18 spin-polarized fermions on Haldane's sphere at 2l = 26 with dipolar repulsion

N = 18 spin-polarized fermions share the 27 orbitals of one Landau level on a sphere, a finite shell with l = 13. That is one flux quantum below the value 2l = (5/3) N − 3 of the Read–Rezayi ν = 3/5 state. With n_m the number of pairs of angular momentum 2l − m (m odd), and Haldane's pseudopotentials V_m as coefficients,
H = 2.4299 n₁ + 0.3222 n₃ + 0.1499 n₅ + 0.0942 n₇ + 0.0682 n₉ + 0.0537 n₁₁ + 0.0448 n₁₃ + 0.0389 n₁₅ + 0.0348 n₁₇ + 0.0321 n₁₉ + 0.0302 n₂₁ + 0.029 n₂₃ + 0.0284 n₂₅.
These are the rounded values for 10/r³ in the n = 0 Landau level, with r the chord in magnetic lengths ℓ and radius √13. There is no neutralizing background. Bound the ground-state energy E.

Bounds are rounded outwards (lower ones down, upper ones up), and the certificate's constant down. Gaps come from the printed numbers.

The 13 numbers n_m ≥ 0 sum to 153. Spread evenly over the pair states they give 68.48, the mean energy of all 4,686,825 states. The occupations 110001111111110000011111110 of the L_z orbitals give E ≤ 61.25. An unrestricted determinant (0.2 s) gives E ≤ 59.27. The best vector in 94,257 occupation states (33 s) gives E ≤ 56.92. Gaps to the best upper bound are given as shares of the 11.56 gained below that mean.

Minimizing ⟨H⟩ over mean n_m, under conditions that every state obeys, bounds E from below. The rank-k density multipole has the square G_k = 18 + 2 Σ R_k(m) n_m ≥ 0, where the 6j symbol in R_k(m) = 27(−1)^m{13 13 26−m; 13 13 k} makes it a polynomial in x = (26 − m)(27 − m)/364 − 1: R₁ = x, R₂ = (1092 x² + 3 x − 364)/725. The nine holes form h_m = n_m − (1/3) w_m ≥ 0 pairs in a channel of w_m states, so n₁ ≥ 17, n₃ ≥ 47/3, n₅ ≥ 43/3 and so on.
With G₁ alone, the minimum 12.40 has n₇ ≈ 75.65 and n₉ ≈ 77.35, where R₁ ≈ 0.044, −0.159 and G₁ = 0. Dually, with rounded multipliers, every V_m ≥ 0.0885 + 0.1279 R₁, and Σ R_k n_m ≥ −9, so E ≥ 153·0.0885 − 9·0.1279 ≥ 12.38.
With G₁ and G₂ alone, the minimum 17.75 has n₅ ≈ 104.70, n₇ ≈ 10.45 and n₂₅ ≈ 37.86, where R₂ ≈ −0.392, −0.499, 0.984 and G₁ = G₂ = 0. Dually, again with rounded multipliers, every V_m ≥ 0.1335 + 0.2013 R₁ + 0.0966 R₂, so E ≥ 153·0.1335 − 9·0.2979 ≥ 17.74.
With G₁, …, G₃ alone, the minimum 24.93 has n₃ ≈ 58.17, n₅ ≈ 22.01, n₁₃ ≈ 10.54 and n₁₅ ≈ 62.29, where R₃ ≈ −0.433, −0.364, 0.441, 0.314 and G₁ = G₂ = G₃ = 0.
With G₁, …, G₄ alone, the minimum 37.11 has n₁ ≈ 5.92, n₃ ≈ 57.17, n₁₁ ≈ 60.62, n₁₃ ≈ 13.34 and n₂₅ ≈ 15.95, where R₄ ≈ −0.256, −0.338, 0.010, −0.285, 0.945 and G₁ = G₂ = G₃ = G₄ = 0.
Each row gives the bound, and the multipole that its minimum violates most, both from unrounded n_m.
conditions | E ≥ | gap | worst multipole | time
G_k, k ≤ 1 | 12.40 | 385% | G₂ = −129 | <1 ms
G_k, k ≤ 2 | 17.75 | 339% | G₃ = −133 | <1 ms
G_k, k ≤ 3 | 24.93 | 277% | G₄ = −76 | 1 ms
G_k, k ≤ 4 | 37.11 | 171% | G₅ = −59 | 2 ms
G_k, k ≤ 5 | 44.59 | 107% | G₉ = −27 | 2 ms
G_k, k ≤ 6 | 44.76 | 105% | G₉ = −40 | 2 ms
G_k, k ≤ 8 | 44.76 | 105% | G₉ = −40 | 4 ms
G_k, k ≤ 10 | 45.46 | 99% | G₁₁ = −31 | 4 ms
G_k, k ≤ 12 | 47.00 | 86% | G₁₃ = −16 | 6 ms
G_k, k ≤ 16 | 48.67 | 71% | G₂₀ = −3.5 | 10 ms
G_k, k ≤ 20 | 48.69 | 71% | G₂₂ = −0.39 | 10 ms
G_k, k ≤ 26 | 48.69 | 71% | all ≥ 0 | 20 ms
all G_k, holes | 56.37 | 4.8% | all ≥ 0 | 30 ms

A rounded certificate for the full linear program subtracts
0.1796 G₁ + 0.1261 G₂ + 0.0557 G₃ + 0.0071 G₇ + 0.0057 G₁₃ + 0.008 G₁₄ + 0.013 G₁₅ + 1.8292 h₁ + 0.0044 h₉ + 0.0205 h₂₁ + 0.0235 h₂₃ + 0.0549 h₂₅
from H, leaving the constant 24.21903 and pair energies ≥ 0.21012. So E ≥ 153·0.21012 + 24.21903 ≥ 56.36. The best trial state's excess of 0.56 over that sits, by unrounded values, in G₃ (23%), G₇ (15%), G₁₅ (12%), G₂ (12%), G₁ (10%) and G₁₄ (7%), with the other 21% in smaller terms. The unrounded certificate, which isn't printed, proves the stronger 56.37.

For cubic O, O†O + OO† has no three-body part, so it constrains the n_m too. Its positivity for O = a†a†a† (T1: 35 blocks up to 5×5, 80 ms) leaves the bound as it is. Adding O = a†a†a (T2: 39 blocks up to 13×13, 0.2 s) gives 56.71 (gap 1.8%). In all, 56.71 ≤ E ≤ 56.92, with the lower bound from the run with T2, whose own certificate isn't printed.

The mean n_m for m ≤ 19 at each optimum, and the structure factor from all the unrounded n_m (uncertified):
m | x | spread evenly | linear program | + T1, T2 | best trial
1 | 0.79 | 22.23 | 17.00 | 17.00 | 17.00
3 | 0.52 | 20.49 | 18.06 | 21.51 | 23.15
5 | 0.27 | 18.74 | 31.15 | 23.16 | 20.37
7 | 0.04 | 17.00 | 14.36 | 17.32 | 17.10
9 | −0.16 | 15.26 | 11.67 | 13.81 | 15.12
11 | −0.34 | 13.51 | 10.87 | 12.38 | 13.49
13 | −0.50 | 11.77 | 11.45 | 11.79 | 11.94
15 | −0.64 | 10.03 | 14.06 | 10.85 | 10.31
17 | −0.75 | 8.28 | 9.25 | 9.54 | 8.54
19 | −0.85 | 6.54 | 8.13 | 7.10 | 6.71
G_k/18 for k = 1, …, 12, linear program: 0, 0, 0, 0.15, 1.55, 0.69, 0, 0.20, 0.46, 0.84, 0.85, 0.50.
+ T1, T2: 0.00, 0.02, 0.08, 0.33, 1.01, 0.61, 0.46, 0.44, 0.47, 0.50, 0.43, 0.34.
Best trial: 0.02, 0.03, 0.13, 0.39, 0.69, 0.72, 0.63, 0.52, 0.43, 0.37, 0.32, 0.28.

Adding ⟨H⟩ ≤ 56.92 and extremizing each quantity proves that every ground state has 17.00 ≤ ⟨n₁⟩ ≤ 17.12, 21.13 ≤ ⟨n₃⟩ ≤ 23.92, 5.64 ≤ ⟨G₆⟩ ≤ 23.56 and G₁ ≤ 1.17. As L(L + 1) = 182 G₁, its angular momentum is L ≤ 14, out of a possible 81.